Exactly solvable pieces for the spin-2 Heisenberg model on a six-coordinated hexagonal net, J = (1, 1/2, 1)

Spins 2 sit on an infinite six-coordinated hexagonal net. Its 3D cell has six sites (A1 to A6), and A3(0,1,0) is A3 shifted by (0,1,0) cells. Each cell's 18 bonds form three symmetry classes:
class 1, J₁ = 1: A1–A4, A1–A5, A2–A3(0,1,0), A2–A6(−1,0,0), A3–A6(−1,−1,0), A4–A5 (making triangles)
class 2, J₂ = 1/2: A1–A2, A1–A2(0,0,−1), A3–A4, A3–A4(0,0,1), A5–A6, A5–A6(0,0,−1) (making chains)
class 3, J₃ = 1: A1–A3, A1–A6(−1,0,−1), A2–A4(0,1,1), A2–A5, A3–A5(−1,−1,1), A4–A6 (making chains)
H = Σ J Sᵢ·Sⱼ counts each bond once, with ħ = 1. Bound the ground-state energy per site, e.

Decimal bounds are rounded outwards (lower ones down, upper ones up). Gaps and percentages come from the printed numbers.

Let cₖ be the mean of ⟨S·S⟩ over class k. The classes have 1, 1 and 1 bonds per site, so e = c₁ + (1/2)c₂ + c₃. An operator inequality on a small piece, averaged over its symmetry copies, constrains c₁, c₂ and c₃ in any state. Minimizing e under such constraints gives a lower bound. A piece's sites are numbered as listed, and a sum of spins shares its letter with its quantum number.

Single bonds allow −6 ≤ c₁, c₂, c₃ ≤ 4, so e ≥ −15, with the optimum c = (−6, −6, −6).

Stars.
(a) On the four-arm star {A1, A3, A4, A5, A6(−1,0,−1)}, K = S₂+S₃+S₄+S₅ and T = S₁+K give S₁·K = (1/2)T(T+1) − (1/2)K(K+1) − 3, with minimum −18 at (K, T) = (8, 6) (next −16 at (7, 5), then −14 at (6, 4)). Its bonds 1–3, 1–4 (class 1) and 1–2, 1–5 (class 3) give 2c₁ + 2c₃ ≥ −18, which the last optimum's −24 violates.
(b) On the six-arm star {A1, A2, A3, A4, A5, A2(0,0,−1), A6(−1,0,−1)}, K = S₂+…+S₇ and T = S₁+K give S₁·K = (1/2)T(T+1) − (1/2)K(K+1) − 3, with minimum −26 at (K, T) = (12, 10) (next −24 at (11, 9), then −22 at (10, 8)). Its bonds 1–4, 1–5 (class 1), 1–2, 1–6 (class 2) and 1–3, 1–7 (class 3) give 2c₁ + 2c₂ + 2c₃ ≥ −26, which the last optimum's −36 violates.
By (a) and (b), e = (1/4)(2c₁ + 2c₃) + (1/4)(2c₁ + 2c₂ + 2c₃) ≥ −9/2 − 13/2 = −11, now at c = (−5, −4, −4).

Simplices.
(c) On the triangle {A1, A4, A5}, T = S₁+S₂+S₃ gives S₁·S₂ + S₁·S₃ + S₂·S₃ = (1/2)T(T+1) − 9, with minimum −9 at T = 0 (next −8 at 1, then −6 at 2). Its three bonds of class 1 give 3c₁ ≥ −9, which the last optimum's −15 violates.
(d) The triangle {A1, A3, A4} has the levels of (c). Its bonds 1–3 (class 1), 2–3 (class 2) and 1–2 (class 3) give c₁ + c₂ + c₃ ≥ −9, which the last optimum's −13 violates.
The new optimum also rests on a piece of an earlier kind.
(e) On the two-arm star {A1, A3, A6(−1,0,−1)}, K = S₂+S₃ and T = S₁+K give S₁·K = (1/2)T(T+1) − (1/2)K(K+1) − 3, with minimum −10 at (K, T) = (4, 2) (next −8 at (3, 1), then −7 at (4, 3)). Its two bonds of class 3 give 2c₃ ≥ −10, which the last optimum's −8 satisfies.
By (e), (c) and (d), e = (1/4)(2c₃) + (1/6)(3c₁) + (1/2)(c₁ + c₂ + c₃) ≥ −5/2 − 3/2 − 9/2 = −17/2, now at c = (−3, −1, −5).

Complete multipartite pieces gain nothing, as c = (−3, −1, −5) still satisfies the one inequality kept for these pieces: 2c₁ + c₂ + c₃ ≥ −20, from equal weights on the square {A1, A4, A3, A5} (opposite corners first).

Pieces with weighted inner bonds.
(f) On the tailed triangle {A1, A6(−1,0,−1), A3, A4}, K = S₃+S₄, L = S₂+K and T = S₁+L give 3S₁·L + 2S₃·S₄ = (3/2)T(T+1) − (3/2)L(L+1) + K(K+1) − 21, with minimum −36 at (K, L, T) = (2, 4, 2) and (3, 5, 3) (next −34 at (1, 3, 1) and (4, 6, 4)). Its bonds 1–4 (class 1), 3–4 (class 2) and 1–2, 1–3 (class 3), counted with their weights, give 3c₁ + 2c₂ + 6c₃ ≥ −36, which the last optimum's −41 violates.
(g) On the bow tie {A1, A3, A4, A2(0,0,−1), A6(−1,0,−1)}, K = S₂+S₃, L = S₄+S₅, M = K+L and T = S₁+M give 3S₁·M + 2S₄·S₅ + 2S₂·S₃ = (3/2)T(T+1) − (3/2)M(M+1) + L(L+1) + K(K+1) − 33, with minimum −42 at (K, L, M, T) = (2, 2, 4, 2), (2, 3, 5, 3) and (3, 3, 6, 4) (next −40), up to swapping like groups of sites. Its bonds 1–3, 4–5 (class 1), 1–4, 2–3 (class 2) and 1–2, 1–5 (class 3), counted with their weights, give 5c₁ + 5c₂ + 6c₃ ≥ −42, which the last optimum's −50 violates.
(h) On the 5-site piece {A1, A6(−1,0,−1), A4, A3, A5}, K = S₄+S₅, L = S₃+K, M = S₂+L and T = S₁+M give 5S₁·M + 2S₃·K = (5/2)T(T+1) − (5/2)M(M+1) + L(L+1) − K(K+1) − 21, with minimum −76 at (K, L, M, T) = (4, 4, 6, 4) and (4, 5, 7, 5) (next −74 at (4, 3, 5, 3) and (4, 6, 8, 6)). Its bonds 1–3, 1–5, 3–5 (class 1), 3–4 (class 2) and 1–2, 1–4 (class 3), counted with their weights, give 12c₁ + 2c₂ + 10c₃ ≥ −76, which the last optimum's −88 violates.
By (f), (g) and (h), e = (1/142)(3c₁ + 2c₂ + 6c₃) + (11/142)(5c₁ + 5c₂ + 6c₃) + (7/142)(12c₁ + 2c₂ + 10c₃) ≥ −18/71 − 231/71 − 266/71 = −515/71, now at c = (−168/71, −30/71, −332/71).

Trial states give upper bounds.
Point the spins in a plane, with A1 at 0°, A2 at 90°, A3 at 210°, A4 at 120°, A5 at 240°, A6 at 330°, and turn them by 0°, 0° and 180° per cell along the three axes. Then c₁ = 4cos 120°, c₂ = 4cos 90° and c₃ = 4cos 150°, so e ≤ −5.4641.
Put A3, A5 and A6 down and A1, A2 and A4 up, reversing with each step along the second axis. Then 4 of 6, 2 of 6 and 6 of 6 bonds are antiparallel, so c = (−4/3, 4/3, −4) and e ≤ −14/3 < −4.6666.
On each antiparallel bond of class 1 or 3, with i up and j down, now apply exp(−2iθ SˣᵢSʸⱼ), and write s = sin θ, u = cos θ. These gates commute, and a partner of spin S shortens a site's mean spin by u^(2S). Summing 2S over a site's partners gives m = 12 (A1, A2, A3, A4) and 16 (A5, A6). With g = uᵐ⁻¹, a gated bond's ⟨S·S⟩ is multiplied by gᵢgⱼ + s(gᵢ + gⱼ), and any other's by u^(2S) for each partner that its ends don't share:
  c₁ = (4/3)u¹⁶ − (8/3)u²⁶ − (8/3)su¹¹ − (8/3)su¹⁵
  c₂ = (4/3)u¹⁶
  c₃ = −(4/3)u²² − (8/3)u²⁶ − (16/3)su¹¹ − (8/3)su¹⁵
At s = 0.09, c ≈ (−1.6051, 1.2493, −4.3031) and e ≤ −5.2835.

Each row keeps the pieces above it, except in the last column. Gaps run from the exact fractions above to the −5.4641 of the coplanar state, relative to its magnitude.
pieces added | inequalities kept for these pieces (the strongest for each left side) | e ≥ | gap | e ≥ from these and single bonds
single bonds | 6 | −15.0000 | 175% | −15.0000
stars | 16 | −11.0000 | 101% | −11.0000
simplices | 2 | −8.5000 | 56% | −9.0000
complete multipartite pieces | 1 | −8.5000 | 56% | −13.0000
pieces with weighted inner bonds | 310 | −7.2536 | 33% | −7.2536
The last column also rests on:
  for simplices, e = (1/2)c₃ + (1/6)(3c₁) + (1/2)(c₁ + c₂ + c₃) ≥ −3 − 3/2 − 9/2 = −9
  for complete multipartite pieces, e = (1/2)c₃ + (1/2)(2c₁ + c₂ + c₃) ≥ −3 − 10 = −13
Of the inequalities kept in all rows together, 320 aren't printed above, as no bound in the table needs them.

So −7.2536 ≤ e ≤ −5.4641. The coplanar state, with c ≈ (−2, 0, −3.4641), leaves slack 9.2154 in (f), 11.2154 in (g) and 17.3590 in (h). Multiplied by 1/142, 11/142 and 7/142, that is 4%, 49% and 48% of the gap of 1.7895 (101% in all, owing to rounding). With e ≤ −5.4641, single bonds and the lettered inequalities force −3.000 ≤ c₁ ≤ 1.472; −5.000 ≤ c₃ ≤ 0.536.

Varying J₃ alone also uses:
  2c₁ + c₂ + 4c₃ ≥ −24, from weights 2 (1–2, 1–3, 1–4) and 1 (3–4) on the tailed triangle {A1, A6(−1,0,−1), A3, A4}
  3c₁ + 2c₂ ≥ −17, from weights 1 (1–2, 1–3, 1–4, 1–5, 4–5) on the 5-site piece {A1, A2, A2(0,0,−1), A4, A5}
  5c₁ + 4c₂ + c₃ ≥ −31, from weights 2 (1–2, 1–3, 1–4, 1–5) and 1 (3–4, 3–5) on the 5-site piece {A1, A2(0,0,−1), A5, A2, A4}
  5c₁ + c₂ + 4c₃ ≥ −31, from weights 2 (1–2, 1–3, 1–4, 1–5) and 1 (3–4, 3–5) on the 5-site piece {A1, A6(−1,0,−1), A4, A3, A5}
  5c₁ + 6c₂ + 5c₃ ≥ −42, from weights 3 (1–2, 1–3, 1–4, 1–5) and 2 (2–3, 4–5) on the bow tie {A1, A2, A5, A2(0,0,−1), A6(−1,0,−1)}
  10c₁ + 3c₂ + 3c₃ ≥ −42, from weights 3 (1–2, 1–3, 1–4, 1–5) and 2 (2–3, 4–5) on the bow tie {A1, A4, A5, A2(0,0,−1), A6(−1,0,−1)}
The bound is then a broken line:
J₃ | optimal c | e ≥
0 to 13/50 | (−3, −4, 0) | −5
13/50 to 41/90 | (−303/110, −91/22, −15/22) | −1061/220 − (15/22)J₃
41/90 to 39/70 | (−21/8, −21/8, −21/8) | −63/16 − (21/8)J₃
39/70 to 19/20 | (−303/110, −15/22, −91/22) | −681/220 − (91/22)J₃
19/20 to 49/50 | (−5/2, −1/2, −9/2) | −11/4 − (9/2)J₃
49/50 to 29/18 | (−168/71, −30/71, −332/71) | −183/71 − (332/71)J₃
29/18 to 2 | (−16/7, 0, −34/7) | −16/7 − (34/7)J₃